# Finding the square that refutes an approximate density matrix: one C–N π bond and one C–O σ bond of the molecule OC=NCl with its O–C bond stretched to 1.50 Å

The molecule CH₂ClNO (SMILES OC=NCl), with its O–C bond stretched from 1.32 to 1.50 Å. Bond lengths in Å: C–N 1.26. We keep 4 electrons in 4 localized RHF/6-31G orbitals, and freeze the other 36. Filled in the mean field: 1 = σ(O–C), 2 = π(C–N). Empty: 3 = σ*(O–C), 4 = π*(C–N).

H = Σ h_pq E_pq + ½ Σ (pq|rs) (E_pq E_rs − δ_qr E_ps), where E_pq = a†_p↑ a_q↑ + a†_p↓ a_q↓. It is defined by these rounded integrals, in units of 10 millihartree, with h_pq = h_qp and (pq|rs) = (qp|rs) = (rs|pq). Any others are zero.
h11 = −229, h22 = −170, h33 = −146, h44 = −145, h13 = 7, h24 = −11
(11|11) = 74, (11|22) = 33, (11|33) = 66, (11|44) = 40, (22|22) = 52, (22|33) = 37, (22|44) = 50, (33|33) = 65, (33|44) = 44, (44|44) = 52
(12|12) = 1, (13|13) = 18, (14|14) = 2, (23|23) = 1, (24|24) = 15, (34|34) = 2
(11|13) = 7, (11|24) = 9, (22|13) = −7, (22|24) = −6, (33|13) = 2, (33|24) = 9, (44|13) = −8
(12|14) = 1, (12|23) = −1, (12|34) = −1, (13|24) = −3, (14|23) = −1, (14|34) = −2, (23|34) = 1

Proved bounds are rounded outwards. Means, estimates and other approximate numbers below are rounded one at a time, so a list of them can miss its exact total in the last digit, and one that shows as zero may just be small.

Several common approximations to the lowest energy E of 4 electrons aren't the energy of any state, so they can fall below E. When one does, its one- and two-electron density matrices must give a negative mean to some operator that is really nonnegative. The aim is to find a simple one, a square |A|² = A†A, since the same squares are what a rigorous lower bound would need.

## A trial state

H is small enough to diagonalize numerically, so we use the ground state and its energy to choose a short trial state, allowing up to six configurations and 20 determinants in all. For an upper bound, mix these configurations, where |2↑0↓⟩ means a†_1↑ a†_1↓ a†_2↑ a†_4↓ acting on the vacuum, and so on:
φ1 = |2200⟩
φ2 = |2002⟩
φ3 = |0220⟩
φ4 = |↑↓↑↓⟩ − |↑↓↓↑⟩ − |↓↑↑↓⟩ + |↓↑↓↑⟩
φ5 = |2↑0↓⟩ − |2↓0↑⟩
φ6 = |↑2↓0⟩ − |↓2↑0⟩
The determinant |2200⟩ has the energy −2·229 − 2·170 + 74 + 52 + 4·33 − 2·1 = −542. By the Slater–Condon rules, the lower triangle of ⟨φi|H + 542|φj⟩ is
φ1: 0
φ2: 15, 76
φ3: 18, 0, 173
φ4: 8, 2, 2, 428
φ5: 0, 12, 0, 2, 102
φ6: 2, 0, −8, 0, −10, 202
Take ψ = 100 φ1 − 19 φ2 − 10 φ3 − 2 φ4 + 2 φ5 − φ6. Then ⟨ψ|H + 542|ψ⟩ = −50358 and ⟨ψ|ψ⟩ = 10487, so E ≤ −542 − 50358/10487 ≤ −546.80.

## Three approximations

For each excited configuration φk, let v be its matrix element with φ1, d its diagonal element in the matrix above, and s = ⟨φk|φk⟩. Second-order (Epstein–Nesbet) perturbation theory gives it the amplitude −v/d and lowers the energy by v²/d. Treating the excitations as independent solves each 2 × 2 problem with φ1 exactly, which lowers the energy by √((d/2s)² + v²/s) − d/2s. The coupled electron pair approximation CEPA(0) keeps the couplings between the excitations, and solves Σ_l K_kl t_l = −v_k, with K the excited configurations' block of the matrix above. Each excitation then lowers the energy by −v t. We confine all three methods to these configurations, which we picked from the single and double excitations of φ1 in the ground state.

| configuration | v | d | s | second order | independent | CEPA(0) t | −v t |
| --- | --- | --- | --- | --- | --- | --- | --- |
| φ2 | 15 | 76 | 1 | 2.961 | 2.853 | −0.20049 | 3.007 |
| φ3 | 18 | 173 | 1 | 1.873 | 1.853 | −0.10444 | 1.880 |
| φ4 | 8 | 428 | 4 | 0.150 | 0.149 | −0.0174 | 0.139 |
| φ5 | 0 | 102 | 2 | 0.000 | 0.000 | 0.023 | 0.000 |
| φ6 | 2 | 202 | 2 | 0.020 | 0.020 | −0.013 | 0.026 |

The energies are about −547.00 from second-order perturbation theory, −546.88 from independent excitations and −547.05 from CEPA(0). Diagonalizing gives E ≈ −546.93 (computed, not proved), so two of them are too low. Consider CEPA(0).

## Its density matrices

The linear equations make ⟨u|H − E₁|u⟩ stationary, for u = φ1 + Σ t φ and E₁ the energy of φ1, and its value is then Σ v t. So the method's energy is Σ w ⟨u|H|u⟩ for these unnormalized vectors u and weights w, with the amplitudes rounded:
u1 = φ1 − 0.2 φ2 − 0.104 φ3 − 0.017 φ4 + 0.023 φ5 − 0.013 φ6, with w = 1
u2 = φ1, with w = −0.053368
The last weight makes Σ w ⟨u|u⟩ = 1. With these rounded amplitudes, taking the means of all one- and two-electron operators by the same rule gives the energy −547.05 and the occupations (1.977, 1.918, 0.023, 0.082), after rounding. Only φ1 has a negative weight. So a square can be negative only if it is smaller on u1 than on φ1, for their lengths.

## The search

Let P_pp = a_p↓ a_p↑ and P_pq = a_q↓ a_p↑ + a_p↓ a_q↑ remove singlet pairs, let R_pq = (√2 a_q↑ a_p↑, a_q↓ a_p↑ + a_q↑ a_p↓, √2 a_q↓ a_p↓) remove a triplet pair, and let S_pq = ½ a_p† σ a_q, with σ the Pauli matrices. Write P12 for P_pq with p = 1 and q = 2, and so on, and sum a vector's square over its components. Squares of the P and R make up the D condition, those of their adjoints the Q condition, and those of the E and S the G condition. In each of the six types P, R, P†, R†, E and S, start from an operator A that annihilates φ1, and an operator B that takes φ1, or another configuration, to the same place as A takes an excited configuration. The mean of |A + cB|² is least at c = −⟨A†B⟩/⟨B†B⟩, where it is ⟨A†A⟩ − ⟨A†B⟩²/⟨B†B⟩. To find such pairs, compute these means for every A that annihilates φ1 and every B of its type that doesn't, apart from the E_pp and S_pp.

Of the 36 pairs with |⟨A†B⟩| > 0.02 and ⟨B†B⟩ > 0.1, the table has the eight with the largest ⟨A†B⟩²/⟨B†B⟩, taking at most two of each type.

| A | B | ⟨A†A⟩ | ⟨A†B⟩ | ⟨B†B⟩ | least mean |
| --- | --- | --- | --- | --- | --- |
| P33 | P11 | 0.01082 | −0.10400 | 0.98769 | −0.0001 |
| P44 | P22 | 0.0400 | −0.2000 | 0.9578 | −0.0018 |
| P11† | P33† | 0.01082 | −0.10400 | 0.98769 | −0.0001 |
| P22† | P44† | 0.0400 | −0.2000 | 0.9578 | −0.0018 |
| E13 | E31 | 0.0229 | −0.2080 | 1.9766 | 0.0010 |
| E24 | E42 | 0.0827 | −0.4000 | 1.9183 | −0.0007 |
| S13 | S31 | 0.01666 | 0.15600 | 1.48197 | 0.0002 |
| S24 | S42 | 0.0604 | 0.3000 | 1.4371 | −0.0022 |

An operator can take part in several excitations, and then it needs a partner for each. So in each type, take up to ten operators from the leading pairs, and try every set of two to four of them that has an A and a B and is connected by means above 0.02 in size. The best set is the one whose matrix of means ⟨X†Y⟩ has the lowest eigenvalue, after a penalty for each extra operator. Of the 62 sets tried, here is the best in each type, unless it has only two operators, with the lower triangle of its matrix of means.

For moving an electron:
E13: 0.0229
E24: −0.0115, 0.0827
E42: 0.0340, −0.4000, 1.9183
Before rounding, its lowest eigenvalue is about −0.0015.

## A negative square

Among the best sets of each type, the most negative eigenvalue is about −0.0021, and comes from moving an electron with a spin matrix. Rounding its eigenvector gives the square
|S24 − 0.21 S42|²
Its matrix elements ⟨u|·|u⟩ in u1 and u2 are about 0.00134 and 0.06615. With their weights these add up to about −0.00219, and exact arithmetic confirms that the sum is negative. In ψ, which is a real state, the same square has the mean 0.00181.

## Result

So it is proved that no state, pure or mixed, has these density matrices: they break the G condition. The lowest eigenvalues of the whole D, Q and G matrices, in these operators, are about −0.0017, −0.0017 and −0.0034. Imposing all three conditions and minimizing gives a lower bound of about −547.08 (computed, not proved), which is 0.03 below the approximate energy. So these squares rule out the method's density matrices, but this bound doesn't rule out its energy.

# The same method for one C–N π bond and one C–O σ bond of the molecule OC=NCl with its O–C bond stretched to 1.75 Å

The molecule CH₂ClNO (SMILES OC=NCl), with its O–C bond stretched from 1.32 to 1.75 Å. Bond lengths in Å: C–N 1.26. We keep 4 electrons in 4 localized RHF/6-31G orbitals, and freeze the other 36. Filled in the mean field: 1 = σ(O–C), 2 = π(C–N). Empty: 3 = σ*(O–C), 4 = π*(C–N).

H = Σ h_pq E_pq + ½ Σ (pq|rs) (E_pq E_rs − δ_qr E_ps), where E_pq = a†_p↑ a_q↑ + a†_p↓ a_q↓. It is defined by these rounded integrals, in units of 10 millihartree, with h_pq = h_qp and (pq|rs) = (qp|rs) = (rs|pq). Any others are zero.
h11 = −192, h22 = −166, h33 = −145, h44 = −139, h13 = 9, h24 = −9
(11|11) = 63, (11|22) = 31, (11|33) = 58, (11|44) = 36, (22|22) = 52, (22|33) = 36, (22|44) = 50, (33|33) = 59, (33|44) = 42, (44|44) = 53
(12|12) = 1, (13|13) = 18, (14|14) = 1, (23|23) = 1, (24|24) = 16, (34|34) = 2
(11|13) = 6, (11|24) = 8, (22|13) = −8, (22|24) = −6, (33|24) = 8, (44|13) = −10
(12|14) = 1, (12|23) = −1, (12|34) = −1, (13|24) = −3, (14|23) = −1, (14|34) = −2, (23|34) = 1

Several common approximations to the lowest energy E of 4 electrons aren't the energy of any state, so they can fall below E.

## A trial state

H is small enough to diagonalize numerically, so we use the ground state and its energy to choose a short trial state, allowing up to six configurations and 20 determinants in all. For an upper bound, mix these configurations, where |2↑0↓⟩ means a†_1↑ a†_1↓ a†_2↑ a†_4↓ acting on the vacuum, and so on:
φ1 = |2200⟩
φ2 = |2002⟩
φ3 = |0220⟩
φ4 = |↑↓↑↓⟩ − |↑↓↓↑⟩ − |↓↑↑↓⟩ + |↓↑↓↑⟩
φ5 = |2↑0↓⟩ − |2↓0↑⟩
φ6 = |↑2↓0⟩ − |↓2↑0⟩
The determinant |2200⟩ has the energy −2·192 − 2·166 + 63 + 52 + 4·31 − 2·1 = −479. By the Slater–Condon rules, the lower triangle of ⟨φi|H + 479|φj⟩ is
φ1: 0
φ2: 16, 75
φ3: 18, 0, 110
φ4: 8, 2, 2, 300
φ5: 0, 12, 0, 6, 102
φ6: 0, 0, −12, 0, −10, 140
Take ψ = 100 φ1 − 20 φ2 − 16 φ3 − 2 φ4 + 2 φ5 − φ6. Then ⟨ψ|H + 479|ψ⟩ = −65956 and ⟨ψ|ψ⟩ = 10682, so E ≤ −479 − 65956/10682 ≤ −485.17.

## Three approximations

| configuration | v | d | s | second order | independent | CEPA(0) t | −v t |
| --- | --- | --- | --- | --- | --- | --- | --- |
| φ2 | 16 | 75 | 1 | 3.41 | 3.27 | −0.217 | 3.47 |
| φ3 | 18 | 110 | 1 | 2.95 | 2.87 | −0.1645 | 2.96 |
| φ4 | 8 | 300 | 4 | 0.21 | 0.21 | −0.025 | 0.20 |
| φ5 | 0 | 102 | 2 | 0.00 | 0.00 | 0.026 | 0.00 |
| φ6 | 0 | 140 | 2 | 0.00 | 0.00 | −0.012 | 0.00 |

The energies are about −485.57 from second-order perturbation theory, −485.35 from independent excitations and −485.63 from CEPA(0). Diagonalizing gives E ≈ −485.38 (computed, not proved), so two of them are too low. Consider CEPA(0).

## Its density matrices

The linear equations make ⟨u|H − E₁|u⟩ stationary, for u = φ1 + Σ t φ and E₁ the energy of φ1, and its value is then Σ v t. So the method's energy is Σ w ⟨u|H|u⟩ for these unnormalized vectors u and weights w, with the amplitudes rounded:
u1 = φ1 − 0.217 φ2 − 0.165 φ3 − 0.025 φ4 + 0.026 φ5 − 0.012 φ6, with w = 1
u2 = φ1, with w = −0.078454
With these rounded amplitudes, taking the means of all one- and two-electron operators by the same rule gives the energy −485.63 and the occupations (1.943, 1.902, 0.057, 0.098), after rounding. Only φ1 has a negative weight. So a square can be negative only if it is smaller on u1 than on φ1, for their lengths.

## The search

Of the 34 pairs with |⟨A†B⟩| > 0.02 and ⟨B†B⟩ > 0.1, the table has the eight with the largest ⟨A†B⟩²/⟨B†B⟩, taking at most two of each type.

| A | B | ⟨A†A⟩ | ⟨A†B⟩ | ⟨B†B⟩ | least mean |
| --- | --- | --- | --- | --- | --- |
| P33 | P11 | 0.02723 | −0.16500 | 0.96999 | −0.0008 |
| P44 | P22 | 0.0471 | −0.2170 | 0.9491 | −0.0025 |
| P11† | P33† | 0.02723 | −0.16500 | 0.96999 | −0.0008 |
| P22† | P44† | 0.0471 | −0.2170 | 0.9491 | −0.0025 |
| E13 | E31 | 0.0563 | −0.3300 | 1.9418 | 0.0002 |
| E24 | E42 | 0.0981 | −0.4340 | 1.9021 | −0.0009 |
| S13 | S31 | 0.0418 | 0.2475 | 1.4559 | −0.0003 |
| S24 | S42 | 0.0716 | 0.3255 | 1.4245 | −0.0028 |

Of the 62 sets tried, here is the best in each type, unless it has only two operators, with the lower triangle of its matrix of means.

For moving an electron:
E13: 0.0563
E24: −0.0203, 0.0981
E31: −0.3300, 0.0500, 1.9418
E42: 0.0500, −0.4340, −0.0203, 1.9021
Before rounding, its lowest eigenvalue is about −0.0027.

## A negative square

Among the best sets of each type, the most negative eigenvalue is about −0.0027, and comes from moving an electron. Rounding its eigenvector gives the square
|0.69 E13 + E24 + 0.09 E31 + 0.21 E42|²
Its matrix elements ⟨u|·|u⟩ in u1 and u2 are about 0.00410 and 0.10440. With their weights these add up to about −0.00409, and exact arithmetic confirms that the sum is negative. In ψ, which is a real state, the same square has the mean 0.00402.

## Result

So it is proved that no state, pure or mixed, has these density matrices: they break the G condition. The lowest eigenvalues of the whole D, Q and G matrices, in these operators, are about −0.0025, −0.0025 and −0.0048. Imposing all three conditions and minimizing gives a lower bound of about −485.54 (computed, not proved), which rules out the approximate energy too, by 0.09.

# The same method for one C–N π bond and one C–O σ bond of the molecule OC=NCl with its O–C bond stretched to 2.85 Å

The molecule CH₂ClNO (SMILES OC=NCl), with its O–C bond stretched from 1.32 to 2.85 Å. Bond lengths in Å: C–N 1.26. We keep 4 electrons in 4 localized RHF/6-31G orbitals, and freeze the other 36. Filled in the mean field: 1 = σ(O–C), 2 = π(C–N). Empty: 3 = σ*(O–C), 4 = π*(C–N).

H = Σ h_pq E_pq + ½ Σ (pq|rs) (E_pq E_rs − δ_qr E_ps), where E_pq = a†_p↑ a_q↑ + a†_p↓ a_q↓. It is defined by these rounded integrals, in units of 10 millihartree, with h_pq = h_qp and (pq|rs) = (qp|rs) = (rs|pq). Any others are zero.
h11 = −132, h22 = −157, h33 = −131, h44 = −126, h13 = 13, h24 = −3
(11|11) = 45, (11|22) = 25, (11|33) = 41, (11|44) = 28, (22|22) = 52, (22|33) = 34, (22|44) = 50, (33|33) = 45, (33|44) = 38, (44|44) = 53
(12|12) = 1, (13|13) = 19, (14|14) = 1, (23|23) = 1, (24|24) = 16, (34|34) = 2
(11|13) = 7, (11|24) = 5, (22|13) = −11, (22|24) = −6, (33|13) = −2, (33|24) = 5, (44|13) = −13
(12|14) = 1, (12|23) = −1, (12|34) = −1, (13|24) = −4, (14|23) = −1, (14|34) = −1, (23|34) = 1

Several common approximations to the lowest energy E of 4 electrons aren't the energy of any state, so they can fall below E.

## A trial state

H is small enough to diagonalize numerically, so we use the ground state and its energy to choose a short trial state, allowing up to six configurations and 20 determinants in all. For an upper bound, mix these configurations, where |↑2↓0⟩ means a†_1↑ a†_2↑ a†_2↓ a†_3↓ acting on the vacuum, and so on:
φ1 = |2200⟩
φ2 = |0220⟩
φ3 = |2002⟩
φ4 = |↑2↓0⟩ − |↓2↑0⟩
φ5 = |↑↓↑↓⟩ − |↑↓↓↑⟩ − |↓↑↑↓⟩ + |↓↑↓↑⟩
φ6 = |2↑0↓⟩ − |2↓0↑⟩
The determinant |2200⟩ has the energy −2·132 − 2·157 + 45 + 52 + 4·25 − 2·1 = −383. By the Slater–Condon rules, the lower triangle of ⟨φi|H + 383|φj⟩ is
φ1: 0
φ2: 19, 38
φ3: 16, 0, 75
φ4: −2, −20, 0, 68
φ5: 10, 4, 4, 0, 150
φ6: 0, 0, 12, −14, 6, 102
Take ψ = 100 φ1 − 41 φ2 − 19 φ3 − 7 φ4 − 4 φ5 + φ6. Then ⟨ψ|H + 383|ψ⟩ = −134881 and ⟨ψ|ψ⟩ = 12206, so E ≤ −383 − 134881/12206 ≤ −394.05.

## Three approximations

| configuration | v | d | s | second order | independent | CEPA(0) t | −v t |
| --- | --- | --- | --- | --- | --- | --- | --- |
| φ2 | 19 | 38 | 1 | 9.5000 | 7.8701 | −0.566327 | 10.7602 |
| φ3 | 16 | 75 | 1 | 3.4133 | 3.2707 | −0.212327 | 3.3972 |
| φ4 | −2 | 68 | 2 | 0.0588 | 0.0587 | −0.13527 | −0.2705 |
| φ5 | 10 | 150 | 4 | 0.6667 | 0.6552 | −0.04627 | 0.4627 |
| φ6 | 0 | 102 | 2 | 0.0000 | 0.0000 | 0.009 | 0.0000 |

The energies are about −396.64 from second-order perturbation theory, −394.85 from independent excitations and −397.35 from CEPA(0). Diagonalizing gives E ≈ −394.86 (computed, not proved), so two of them are too low. Consider CEPA(0).

## Its density matrices

The linear equations make ⟨u|H − E₁|u⟩ stationary, for u = φ1 + Σ t φ and E₁ the energy of φ1, and its value is then Σ v t. So the method's energy is Σ w ⟨u|H|u⟩ for these unnormalized vectors u and weights w, with the amplitudes rounded:
u1 = φ1 − 0.566 φ2 − 0.212 φ3 − 0.135 φ4 − 0.046 φ5 + 0.009 φ6, with w = 1
u2 = φ1, with w = −0.410376
With these rounded amplitudes, taking the means of all one- and two-electron operators by the same rule gives the energy −397.35 and the occupations (1.314, 1.901, 0.686, 0.099), after rounding. Only φ1 has a negative weight. So a square can be negative only if it is smaller on u1 than on φ1, for their lengths.

## The search

Of the 30 pairs with |⟨A†B⟩| > 0.02 and ⟨B†B⟩ > 0.1, the table has the eight with the largest ⟨A†B⟩²/⟨B†B⟩, taking at most two of each type.

| A | B | ⟨A†A⟩ | ⟨A†B⟩ | ⟨B†B⟩ | least mean |
| --- | --- | --- | --- | --- | --- |
| P13 | P11 | 0.07713 | −0.26917 | 0.63473 | −0.0370 |
| P33 | P11 | 0.32036 | −0.56600 | 0.63473 | −0.1844 |
| P11† | P33† | 0.32036 | −0.56600 | 0.63473 | −0.1844 |
| P13† | P33† | 0.07713 | 0.26917 | 0.63473 | −0.0370 |
| E13 | E31 | 0.7178 | −1.1320 | 1.3466 | −0.2338 |
| E24 | E42 | 0.0944 | −0.4240 | 1.8974 | −0.0003 |
| S13 | S31 | 0.4837 | 0.8490 | 0.9553 | −0.2708 |
| S24 | S42 | 0.0706 | 0.3180 | 1.4228 | −0.0005 |

Of the 54 sets tried, the best in each type has only two operators.

## A negative square

Among the best sets of each type, the most negative eigenvalue is about −0.1616, and comes from moving an electron with a spin matrix. Rounding its eigenvector gives the square
|S13 − 0.76 S31|²
Its matrix elements ⟨u|·|u⟩ in u1 and u2 are about 0.10054 and 0.86640. With their weights these add up to about −0.25501, and exact arithmetic confirms that the sum is negative. In ψ, which is a real state, the same square has the mean 0.17941.

## Result

So it is proved that no state, pure or mixed, has these density matrices: they break the G condition. The lowest eigenvalues of the whole D, Q and G matrices, in these operators, are about −0.1238, −0.1238 and −0.2403. Imposing all three conditions and minimizing gives a lower bound of about −395.16 (computed, not proved), which rules out the approximate energy too, by 2.19.

# The same method for 4 electrons in 4 orbitals of the molecule CH₆BN (SMILES CBN) with its B–N bond stretched to 2.55 Å

The molecule CH₆BN (SMILES CBN), with its B–N bond stretched from 1.38 to 2.55 Å. Bond lengths in Å: N–H8 1.01. We keep 4 electrons in 4 localized RHF/def2-SVP orbitals, and freeze the other 20. Filled in the mean field: 1 = σ(N–H8), 2 = p(N). Empty: 3 = p(B), 4 = σ*(N–H8).

H = Σ h_pq E_pq + ½ Σ (pq|rs) (E_pq E_rs − δ_qr E_ps), where E_pq = a†_p↑ a_q↑ + a†_p↓ a_q↓. It is defined by these rounded integrals, in units of 10 millihartree, with h_pq = h_qp and (pq|rs) = (qp|rs) = (rs|pq). Any others are zero.
h11 = −242, h22 = −194, h33 = −67, h44 = −146, h14 = −27, h23 = 16
(11|11) = 73, (11|22) = 53, (11|33) = 19, (11|44) = 66, (22|22) = 62, (22|33) = 21, (22|44) = 51, (33|33) = 47, (33|44) = 18, (44|44) = 66
(12|12) = 4, (14|14) = 16, (23|23) = 1, (24|24) = 2
(11|14) = 4, (11|23) = −5, (22|14) = 13, (22|23) = −6, (33|14) = 2, (33|23) = 3, (44|14) = 2, (44|23) = −5
(12|13) = −1, (12|24) = 3, (14|23) = −2

Several common approximations to the lowest energy E of 4 electrons aren't the energy of any state, so they can fall below E.

## A trial state

H is small enough to diagonalize numerically, so we use the ground state and its energy to choose a short trial state, allowing up to six configurations and 20 determinants in all. For an upper bound, mix these configurations, where |2↑↓0⟩ means a†_1↑ a†_1↓ a†_2↑ a†_3↓ acting on the vacuum, and so on:
φ1 = |2200⟩
φ2 = |0202⟩
φ3 = |↑↑↓↓⟩ − |↑↓↑↓⟩ − |↓↑↓↑⟩ + |↓↓↑↑⟩
φ4 = |2↑↓0⟩ − |2↓↑0⟩
The determinant |2200⟩ has the energy −2·242 − 2·194 + 73 + 62 + 4·53 − 2·4 = −533. By the Slater–Condon rules, the lower triangle of ⟨φi|H + 533|φj⟩ is
φ1: 0
φ2: 16, 181
φ3: −8, −8, 504
φ4: 2, 0, −38, 46
Take ψ = 100 φ1 − 9 φ2 + φ3 − 3 φ4. Then ⟨ψ|H + 533|ψ⟩ = −15649 and ⟨ψ|ψ⟩ = 10103, so E ≤ −533 − 15649/10103 ≤ −534.54.

## Three approximations

| configuration | v | d | s | second order | independent | CEPA(0) t | −v t |
| --- | --- | --- | --- | --- | --- | --- | --- |
| φ2 | 16 | 181 | 1 | 1.414 | 1.403 | −0.0879 | 1.406 |
| φ3 | −8 | 504 | 4 | 0.127 | 0.127 | 0.012 | 0.096 |
| φ4 | 2 | 46 | 2 | 0.087 | 0.087 | −0.0336 | 0.067 |

The energies are about −534.63 from second-order perturbation theory, −534.62 from independent excitations and −534.57 from CEPA(0). Diagonalizing gives E ≈ −534.58 (computed, not proved), so two of them are too low. Consider independent excitations.

## Its density matrices

For u = φ1 + t φk, and E₁ the energy of φ1, ⟨u|H − E₁|u⟩ is 2tv + t²d. Dividing by ⟨u|u⟩ and minimizing solves the 2 × 2 problem. So the method's energy is Σ w ⟨u|H|u⟩ for these unnormalized vectors u and weights w, with the amplitudes rounded:
u1 = φ1 − 0.088 φ2, with w = 1/1.007744
u2 = φ1 + 0.016 φ3, with w = 1/1.001024
u3 = φ1 − 0.043 φ4, with w = 1/1.003698
u4 = φ1, with w = −2
With these rounded amplitudes, taking the means of all one- and two-electron operators by the same rule gives the energy −534.62 and the occupations (1.984, 1.995, 0.005, 0.016), after rounding. Only φ1 has a negative weight. So a square can be negative only if it is smaller on the other vectors, taken together, than on φ1, for their lengths.

## The search

Of the 24 pairs with |⟨A†B⟩| > 0.02 and ⟨B†B⟩ > 0.1, the table has the eight with the largest ⟨A†B⟩²/⟨B†B⟩, taking at most two of each type.

| A | B | ⟨A†A⟩ | ⟨A†B⟩ | ⟨B†B⟩ | least mean |
| --- | --- | --- | --- | --- | --- |
| P23 | P22 | 0.0094 | −0.0857 | 0.9953 | 0.0020 |
| P44 | P11 | 0.0077 | −0.0873 | 0.9913 | 0.0000 |
| R13 | R12 | 0.0126 | −0.2570 | 5.9382 | 0.0015 |
| P11† | P44† | 0.0077 | −0.0873 | 0.9913 | 0.0000 |
| P23† | P33† | 0.0094 | 0.0857 | 0.9953 | 0.0020 |
| R24† | R34† | 0.0126 | 0.2570 | 5.9382 | 0.0015 |
| E14 | E41 | 0.0174 | −0.1746 | 1.9846 | 0.0020 |
| S14 | S41 | 0.0115 | 0.1310 | 1.4869 | 0.0000 |

Of the 35 sets tried, here is the best in each type, unless it has only two operators, with the lower triangle of its matrix of means.

For removing a singlet pair:
P13: 0.0042
P34: 0.0000, 0.0005
P12: −0.0857, 0.0320, 1.9794
Before rounding, its lowest eigenvalue is about −0.0012.

For removing a triplet pair:
R13: 0.0126
R34: 0.0000, 0.0015
R12: −0.2570, −0.0959, 5.9382
Before rounding, its lowest eigenvalue is about −0.0035.

For adding a singlet pair:
P12†: 0.0005
P24†: 0.0000, 0.0042
P34†: 0.0320, 0.0857, 1.9794
Before rounding, its lowest eigenvalue is about −0.0012.

For adding a triplet pair:
R12†: 0.0015
R24†: 0.0000, 0.0126
R34†: −0.0959, 0.2570, 5.9382
Before rounding, its lowest eigenvalue is about −0.0035.

For moving an electron:
E14: 0.0174
E23: 0.0000, 0.0094
E32: 0.0639, 0.0000, 2.0000
E41: −0.1746, 0.0639, 0.0000, 1.9846
Before rounding, its lowest eigenvalue is about −0.0030.

For moving an electron with a spin matrix:
S21: 0.0031
S24: 0.0000, 0.0004
S31: 0.0643, −0.0240, 1.4846
Before rounding, its lowest eigenvalue is about −0.0009.

## A negative square

Among the best sets of each type, the most negative eigenvalue is about −0.0035, and comes from removing a triplet pair. Rounding its eigenvector gives the square
|0.84 R13 + R34 + 0.05 R12|²
Its matrix elements ⟨u|·|u⟩ in u1, u2, u3 and u4 are about 0.015000, 0.008024, 0.001184 and 0.015000. With their weights these add up to about −0.00592, and exact arithmetic confirms that the sum is negative. In ψ, which is a real state, the same square has the mean 0.00173.

## Result

So it is proved that no state, pure or mixed, has these density matrices: they break the D condition. The lowest eigenvalues of the whole D, Q and G matrices, in these operators, are about −0.0035, −0.0035 and −0.0065. Imposing all three conditions and minimizing gives a lower bound of about −534.59 (computed, not proved), which rules out the approximate energy too, by 0.03.